Is the CCSD density matrix that of any state? PO₂⁻ with P–O at 2.2 Å, (8e, 7o)

The model geometry is C2v, with these bond lengths in Å: each P–O 1.52. Angle: O1–P–O2 118°. From there P–O1 and P–O2 are set to 2.2 Å, the pieces moving rigidly. H is the Coulomb Hamiltonian of 8 electrons in the 7 natural orbitals of a ¹A₁ CASSCF/def2-SVP solution, with 12 inner orbitals (7 a₁, 1 b₁, 4 b₂) kept full. This finite model is defined by its integrals in double precision, and its lower bounds say nothing about the continuum.

Orbitals (C2v labels; main atomic weights):
1 (b₁): π(P–O); P 3p 68%, O 2p 32%
2 (b₂): σ(P–O); O 2p 70%, P 3p 29%
3 (a₁): σ(P–O); O 2p 58%, P 3p 41%
4 (a₂): nonbonding π; O 2p 100%
5 (b₁): π*(P–O); O 2p 68%, P 3p 32%
6 (a₁): σ*(P–O); P 3p 53%, O 2p 38%
7 (b₂): σ*(P–O); P 3p 64%, O 2p 30%

The determinant Φ with occupations |2222000⟩ lies at −489.8139 hartree. E is H's lowest singlet eigenvalue, in millihartree (mEh) from there, and −E will be called the correlation energy. Which positivity conditions do the CCSD moments break, and does that take the CCSD energy below E?

Energy bounds are rounded outwards (lower ones down, upper ones up), and the Hartree–Fock, MP2, CCSD and CCSD(T) energies towards E. The bounds' gaps, and the percentages that follow, come from the printed numbers.

⟨H⟩ is linear in the one- and two-electron density matrices (the moments), so its minimum under conditions that every state obeys is a lower bound, here certified in interval arithmetic. The minimizing moments are called the optimum. With annihilators a, occupations n = a†a and their total N, ⟨B†B⟩ ≥ 0 for any linear combination B of monomials aa (D), a†a† (Q) or a†a (G). For aaa (T1) or a†aa (T2), the three-electron terms cancel in ⟨B†B + BB†⟩ ≥ 0. The moments are spin-invariant, and obey the sum rules ⟨X(N − 8)⟩ = ⟨XS_z⟩ = 0 for X = 1 or a†a.

Full CI (136 ¹A₁ functions) gives a state Ψ with the leading weights |2222000⟩ 0.646, |2220200⟩ 0.166, |2112011⟩ 0.024, |2121110⟩ 0.023, |1212110⟩ 0.020, |2211101⟩ 0.014. Ψ proves E ≤ −306.38 and is numerically exact, so a lower bound's gap to that is its own slack. MP2, CCSD (iterated from the CISD amplitudes) and CCSD(T) are floating-point values for the same H, on the restricted Hartree–Fock solution that Φ relaxes to. Its HOMO–LUMO gap is 0.34 hartree. In mEh from Φ, it lies at −72.82, MP2 at −160.55, CCSD at −275.79 and CCSD(T) at −304.88. Counted from Hartree–Fock, as is usual, the correlation energy would be only 233.56 mEh, and the shares of −E below would be 1.3 times as large.

The CCSD moments are symmetrized matrix elements between its left (Λ) and right states. They obey the sum rules and give its energy, but since the two states differ, squares need not be positive. Like the optima, they are uncertified. In this selection, n with no arrow counts both spins, and S is an orbital's spin.
rounded mean of | Ψ | CCSD | DQG+T1+T2 | DQG
n₁ | 1.922 | 1.910 | 1.888 | 1.866
n₂ | 1.869 | 1.859 | 1.830 | 1.832
n₃ | 1.862 | 1.862 | 1.822 | 1.796
n₄ | 1.551 | 1.863 | 1.586 | 1.590
n₅ | 0.522 | 0.219 | 0.516 | 0.497
n₆ | 0.163 | 0.163 | 0.219 | 0.268
n₇ | 0.111 | 0.123 | 0.139 | 0.150
a†₅↑a†₅↓a₄↓a₄↑ | −0.358 | −0.122 | −0.314 | −0.339
a†₆↑a†₆↓a₃↓a₃↑ | −0.126 | −0.120 | −0.144 | −0.169
a†₇↑a†₇↓a₂↓a₂↑ | −0.092 | −0.093 | −0.103 | −0.151
S₆·S₇ | −0.026 | −0.023 | −0.037 | −0.027
S₂·S₃ | −0.025 | −0.021 | −0.036 | −0.017

An eigenvalue is the least value of a condition's mean square over B with coefficients of norm 1. For the CCSD moments:
condition | eigenvalue | its operator B
D | −0.021 | 0.86 a₅↓a₅↑ − 0.30 a₅↓a₁↑ + 0.30 a₅↑a₁↓ + 0.20 a₁↓a₁↑ − 0.12 a₆↓a₆↑ + …
Q | −0.017 | 0.83 a†₁↑a†₁↓ + 0.35 a†₁↑a†₅↓ − 0.35 a†₁↓a†₅↑ + 0.21 a†₅↑a†₅↓ − 0.15 a†₄↑a†₄↓ + …
G | −0.037 | 0.59 a†₁↑a₅↑ + 0.59 a†₁↓a₅↓ + 0.27 a†₃↑a₆↑ + 0.27 a†₃↓a₆↓ − 0.24 a†₂↑a₇↑ + …
T1 | −0.020 | 0.52 a₅↓a₅↑a₃↑ − 0.48 a₆↑a₅↑a₁↓ + 0.46 a₆↑a₅↓a₁↑ − 0.27 a₆↑a₁↓a₁↑ + 0.25 a₅↓a₃↑a₁↑ + …
T2 | −0.048 | 0.44 a†₁↓a₅↓a₁↑ − 0.36 n₁↑a₅↑ − 0.34 n₅↑a₁↑ + 0.27 a†₃↓a₆↓a₁↑ − 0.24 a†₂↓a₇↓a₁↑ + …

CCSD violates D, for example on orbitals 1 [π(P–O)], 2 [σ(P–O)], 4 [nonbonding π], 5 [π*(P–O)] and 6 [σ*(P–O)]. Take B₁ = a₄↑a₂↑, B₂ = a₆↑a₁↑ and B₃ = a₆↑a₅↑.
rounded mean of | Ψ | CCSD
B₁†B₁ = n₂↑n₄↑ | 0.7267 | 0.8694
B₂†B₂ = n₁↑n₆↑ | 0.0707 | 0.0760
B₃†B₃ = n₅↑n₆↑ | 0.0290 | 0.0107
B₁†B₂ = a†₂↑a†₄↑a₆↑a₁↑ | −0.0017 | −0.0107
B₁†B₃ = a†₂↑a†₄↑a₆↑a₅↑ | 0.0333 | 0.0818
B₂†B₃ = n₆↑a†₁↑a₅↑ | 0.0021 | 0.0192
For B = B₁ + 2B₂ − 8B₃, the last column gives ⟨B†B⟩ = 0.8694 + 4×0.0760 + 64×0.0107 − 4×0.0107 − 16×0.0818 − 32×0.0192 = −0.1078, against 2.2587 in Ψ.

CCSD violates Q, for example on orbitals 1 [π(P–O)] and 5 [π*(P–O)]. Take B₁ = a†₅↑a†₅↓ and B₂ = a†₁↑a†₁↓.
rounded mean of | Ψ | CCSD
B₁†B₁ = (1−n₅↑)(1−n₅↓) = 1 − n₅↑ − n₅↓ + n₅↑n₅↓ | 0.702 | 0.823
B₂†B₂ = (1−n₁↑)(1−n₁↓) = 1 − n₁↑ − n₁↓ + n₁↑n₁↓ | 0.011 | 0.019
B₁†B₂ = a₅↓a₅↑a†₁↑a†₁↓ = a†₁↑a†₁↓a₅↓a₅↑ | −0.070 | −0.153
In the last column the cross term's size exceeds the Cauchy–Schwarz limit √(0.823×0.019) = 0.125. For B = B₁ + 4B₂, ⟨B†B⟩ = 0.823 + 16×0.019 − 8×0.153 = −0.097, against 0.318 in Ψ.

CCSD violates G, for example on orbitals 1 [π(P–O)] and 5 [π*(P–O)]. Take B₁ = a†₅↑a₁↓, B₂ = a†₅↑a₅↓ and B₃ = a†₁↑a₅↓.
rounded mean of | Ψ | CCSD
B₁†B₁ = n₁↓(1−n₅↑) = n₁↓ − n₁↓n₅↑ | 0.721 | 0.870
B₂†B₂ = (1−n₅↑)n₅↓ = n₅↓ − n₅↑n₅↓ | 0.037 | 0.068
B₃†B₃ = (1−n₁↑)n₅↓ = n₅↓ − n₁↑n₅↓ | 0.021 | 0.024
B₁†B₂ = (1 − n₅↑)a†₁↓a₅↓ | −0.006 | 0.099
B₁†B₃ = a†₁↓a₅↑a†₁↑a₅↓ = −a†₁↑a†₁↓a₅↓a₅↑ | 0.070 | 0.153
B₂†B₃ = −n₅↓a†₁↑a₅↑ | −0.006 | −0.009
For B = B₁ − B₂ − 4B₃, the last column gives ⟨B†B⟩ = 0.870 + 0.068 + 16×0.024 − 2×0.099 − 8×0.153 − 8×0.009 = −0.172, against 0.498 in Ψ.

CCSD violates T1, for example on orbitals 1 [π(P–O)], 4 [nonbonding π] and 5 [π*(P–O)]. Take B₁ = a₄↑a₁↓a₁↑, B₂ = a₅↓a₄↑a₁↑ and B₃ = a₅↓a₅↑a₄↑ (braces are anticommutators).
rounded mean of | Ψ | CCSD
{B₁†, B₁} = n₁↑n₁↓n₄↑ + (1−n₁↑)(1−n₁↓)(1−n₄↑) = 1 − n₁↑ − n₁↓ − n₄↑ + n₁↑n₁↓ + n₁↑n₄↑ + n₁↓n₄↑ | 0.720 | 0.864
{B₂†, B₂} = n₁↑n₄↑n₅↓ + (1−n₁↑)(1−n₄↑)(1−n₅↓) | 0.032 | 0.062
{B₃†, B₃} = n₄↑n₅↑n₅↓ + (1−n₄↑)(1−n₅↑)(1−n₅↓) | 0.020 | 0.024
{B₁†, B₂} = −[n₁↑n₄↑ − (1−n₁↑)(1−n₄↑)]a†₁↓a₅↓ = (1 − n₁↑ − n₄↑)a†₁↓a₅↓ | 0.007 | −0.099
{B₁†, B₃} = [n₄↑ + (1−n₄↑)]a†₁↑a†₁↓a₅↓a₅↑ = a†₁↑a†₁↓a₅↓a₅↑ | −0.070 | −0.153
{B₂†, B₃} = −[n₄↑n₅↓ − (1−n₄↑)(1−n₅↓)]a†₁↑a₅↑ = (1 − n₄↑ − n₅↓)a†₁↑a₅↑ | −0.007 | −0.006
For B = B₁ + 2B₂ + 4B₃, the last column gives ⟨B†B + BB†⟩ = 0.864 + 4×0.062 + 16×0.024 − 4×0.099 − 8×0.153 − 16×0.006 = −0.220, against 0.524 in Ψ.

CCSD violates T2, for example on orbitals 1 [π(P–O)], 4 [nonbonding π] and 5 [π*(P–O)]. Take B₁ = a†₅↓a₄↑a₁↑, B₂ = a†₅↓a₅↑a₄↑ and B₃ = a†₁↓a₅↑a₄↑.
rounded mean of | Ψ | CCSD
{B₁†, B₁} = n₁↑n₄↑(1−n₅↓) + (1−n₁↑)(1−n₄↑)n₅↓ = n₅↓ + n₁↑n₄↑ − n₁↑n₅↓ − n₄↑n₅↓ | 0.707 | 0.826
{B₂†, B₂} = n₄↑n₅↑(1−n₅↓) + (1−n₄↑)(1−n₅↑)n₅↓ | 0.028 | 0.030
{B₃†, B₃} = (1−n₁↓)n₄↑n₅↑ + n₁↓(1−n₄↑)(1−n₅↑) | 0.016 | 0.028
{B₁†, B₂} = −[n₄↑(1−n₅↓) − (1−n₄↑)n₅↓]a†₁↑a₅↑ = −(n₄↑ − n₅↓)a†₁↑a₅↑ | 0.005 | −0.096
{B₁†, B₃} = [n₄↑ + (1−n₄↑)]a†₁↑a†₁↓a₅↓a₅↑ = a†₁↑a†₁↓a₅↓a₅↑ | −0.070 | −0.153
{B₂†, B₃} = −[n₄↑n₅↑ − (1−n₄↑)(1−n₅↑)]a†₁↓a₅↓ = (1 − n₄↑ − n₅↑)a†₁↓a₅↓ | 0.004 | 0.008
For B = B₁ + 2B₂ + 4B₃, the last column gives ⟨B†B + BB†⟩ = 0.826 + 4×0.030 + 16×0.028 − 4×0.096 − 8×0.153 + 16×0.008 = −0.086, against 0.599 in Ψ.

The lower bounds L are:
conditions | L | gap over −E | seconds
DQ | −1365.23 | 346% | 0.06
DQG | −341.20 | 11% | 0.08
DQG+T1 | −330.78 | 8.0% | 0.2
DQG+T1+T2 | −318.74 | 4.0% | 0.7
Each comes with an identity ⟨H⟩ − L = a sum of squares, which holds for any moments that obey the sum rules. Split by condition, the certificates found give, in mEh:
certificate | moments | D | Q | G | T1 | T2 | rounding | ⟨H⟩ − L
DQ | Ψ | 326.81 | 732.03 | – | – | – | 0.01 | 1058.85
DQ | CCSD | 334.65 | 754.79 | – | – | – | 0.00 | 1089.44
DQG | Ψ | 1.10 | 5.86 | 27.86 | – | – | 0.00 | 34.82
DQG | CCSD | 1.08 | 14.01 | 50.32 | – | – | 0.00 | 65.41
DQG+T1 | Ψ | 0.29 | 2.01 | 17.47 | 4.62 | – | 0.01 | 24.40
DQG+T1 | CCSD | 0.38 | 7.71 | 37.32 | 9.57 | – | 0.01 | 54.99
DQG+T1+T2 | Ψ | 0.00 | 0.31 | 6.81 | 0.05 | 5.18 | 0.01 | 12.36
DQG+T1+T2 | CCSD | 0.00 | 5.80 | 15.00 | 0.13 | 22.02 | 0.00 | 42.95

CCSD is at least 30.59 mEh above E (about 10% of −E), although no state has its moments. CCSD(T) is at least 1.50 mEh above E (about 0.49% of −E). MP2 is at least 145.83 mEh above E (about 48% of −E).